Frustrating spins 1/2 on a sawtooth ring of 6 triangles

All 12 sites have spin s = 1/2. H = Σ J Sᵢ·Sⱼ over 18 bonds:
J = 1 on 1–2, 1–3, 1–11, 1–12, 3–5, 4–5, 5–6, 5–7, 7–9, 8–9, 9–10, 9–11
J = x on 2–3, 3–4, 6–7, 7–8, 10–11, 11–12
As x rises from 0, bound the first point x* at which the ground state's total spin changes.

Bounds are rounded outwards (lower ones down, upper ones up), and the intercepts and slopes of the states' lines are rounded up. Percentages come from the printed bounds.

Write H = A + xB. For x ≤ 0, Lieb–Mattis applies to the sublattices {1,5,9} and {2,3,4,6,7,8,10,11,12}, of spins 3×1/2 = 3/2 and 9×1/2 = 9/2, so S = 3. Let E be the lowest energy with S = 3, and F that of the other 6 sectors. Certified diagonalization (<0.1 s) gives, at x = 0:
S | multiplets | energy ≥ | slope ⟨B⟩ ≤
0 | 132 | −3.816 | 0.743
1 | 297 | −3.925 | 0.720
2 | 275 | −4.174 | 1.015
3 | 154 | −4.404 | 1.403
4 | 54 | −2.288 | 1.367
5 | 11 | 0.219 | 1.417
6 | 1 | 2.999 | 1.501

Split B into solvable pieces, with S(…) summing spins:
  S₃·S(2,4) ≥ −(1/2)×(1 + 1) = −1; likewise S₇·S(6,8) and S₁₁·S(10,12)
So B ≥ −3×1 = −3. By Weyl, F ≥ −4.174 − 3x while E's state at x = 0 gives E ≤ −4.403 + 1.403x, so x* ≥ 0.229/4.403 ≥ 0.0520.

E and F are concave, so they lie above their chords and below their states' lines ⟨A⟩ + x⟨B⟩. The spin holds while one of E's lines is under F's chords, and has changed once one of F's lines is under E's chords. A coarse scan first finds the spin changed at x = 1, so start there.
x = 1: E ≥ −3.106 with line −2.777 − 0.327x, and F ≥ −4.501 (S = 0) with line −2.181 − 2.318x.
  −4.403 + 1.403x minus F's chord is −0.229 at 0 and 1.501 at 1, so x* ≥ 1×0.229/1.73 ≥ 0.13.
  −2.181 − 2.318x minus E's chord is 2.223 at 0 and −1.393 at 1, so x* ≤ 1×2.223/3.616 ≤ 0.62.
x = 0.5: E ≥ −3.712 with line −4.392 + 1.363x, and F ≥ −3.702 (S = 2) with line −4.138 + 0.874x.
  [0, 0.5] is safe: at worst, at 0.5, −3.710 < −3.702.
  −4.392 + 1.363x minus F's chord is −0.0085 at 0.5 and 1.472 at 1, so x* ≥ 0.5 + 0.5×0.0085/1.4805 ≥ 0.502.
  −4.138 + 0.874x minus E's chord is 0.011 at 0.5 and −0.158 at 1, so x* ≤ 0.5 + 0.5×0.011/0.169 ≤ 0.533.
x = 0.55: E ≥ −3.6433 with line −4.389 + 1.3561x, and F ≥ −3.7148 (S = 1) with line −3.2272 − 0.8864x.
  −4.389 + 1.3561x minus F's chord is −0.00895 at 0.5 and 0.071655 at 0.55, so x* ≥ 0.5 + 0.05×0.00895/0.080605 ≥ 0.505.
  −3.2272 − 0.8864x minus E's chord is 0.0416 at 0.5 and −0.07142 at 0.55, so x* ≤ 0.5 + 0.05×0.0416/0.11302 ≤ 0.519.
x = 0.51: E ≥ −3.6976 with line −4.3919 + 1.3615x, and F ≥ −3.6931 (S = 2) with line −4.1345 + 0.8658x.
  [0.5, 0.51] is safe: at worst, at 0.51, −3.697 < −3.694.
  −4.3919 + 1.3615x minus F's chord is −0.004435 at 0.51 and 0.071725 at 0.55, so x* ≥ 0.51 + 0.04×0.004435/0.07616 ≥ 0.5123.
  −3.2272 − 0.8864x minus E's chord is 0.018336 at 0.51 and −0.07142 at 0.55, so x* ≤ 0.51 + 0.04×0.018336/0.089756 ≤ 0.5182.
x = 0.52: E ≥ −3.684 with line −4.3912 + 1.3602x, and F ≥ −3.6915 (S = 1) with line −3.5073 − 0.3541x.
  −4.3919 + 1.3615x minus F's chord is −0.004435 at 0.51 and 0.00758 at 0.52, so x* ≥ 0.51 + 0.01×0.004435/0.012015 ≥ 0.5136.
  −3.5073 − 0.3541x minus E's chord is 0.009709 at 0.51 and −0.007432 at 0.52, so x* ≤ 0.51 + 0.01×0.009709/0.017141 ≤ 0.5157.
x = 0.515: E ≥ −3.6908 with line −4.3915 + 1.3609x, and F ≥ −3.6904 (S = 1) with line −3.6288 − 0.1195x.
  [0.51, 0.515] is safe: at worst, at 0.515, −3.6907 < −3.6904.
  −4.3919 + 1.3615x minus F's chord is −0.0003275 at 0.515 and 0.00758 at 0.52, so x* ≥ 0.515 + 0.005×0.0003275/0.0079075 ≥ 0.5152.
  −3.6288 − 0.1195x minus E's chord is 0.0004575 at 0.515 and −0.00694 at 0.52, so x* ≤ 0.515 + 0.005×0.0004575/0.0073975 ≤ 0.5154.

So 0.5152 ≤ x* ≤ 0.5154. The width is 0.039% of the lower end, and Weyl's bound reached 10% of that end. To first order in x, S = 2 would cross at (−4.174 + 4.404)/(1.403 − 1.015) ≈ 0.593. Classical spins start to cant near 0.500. Further diagonalization finds a ground state with S = 1 at x = 0.517; S = 0 at x = 1, 1.5, 2, 3, 5 and 10.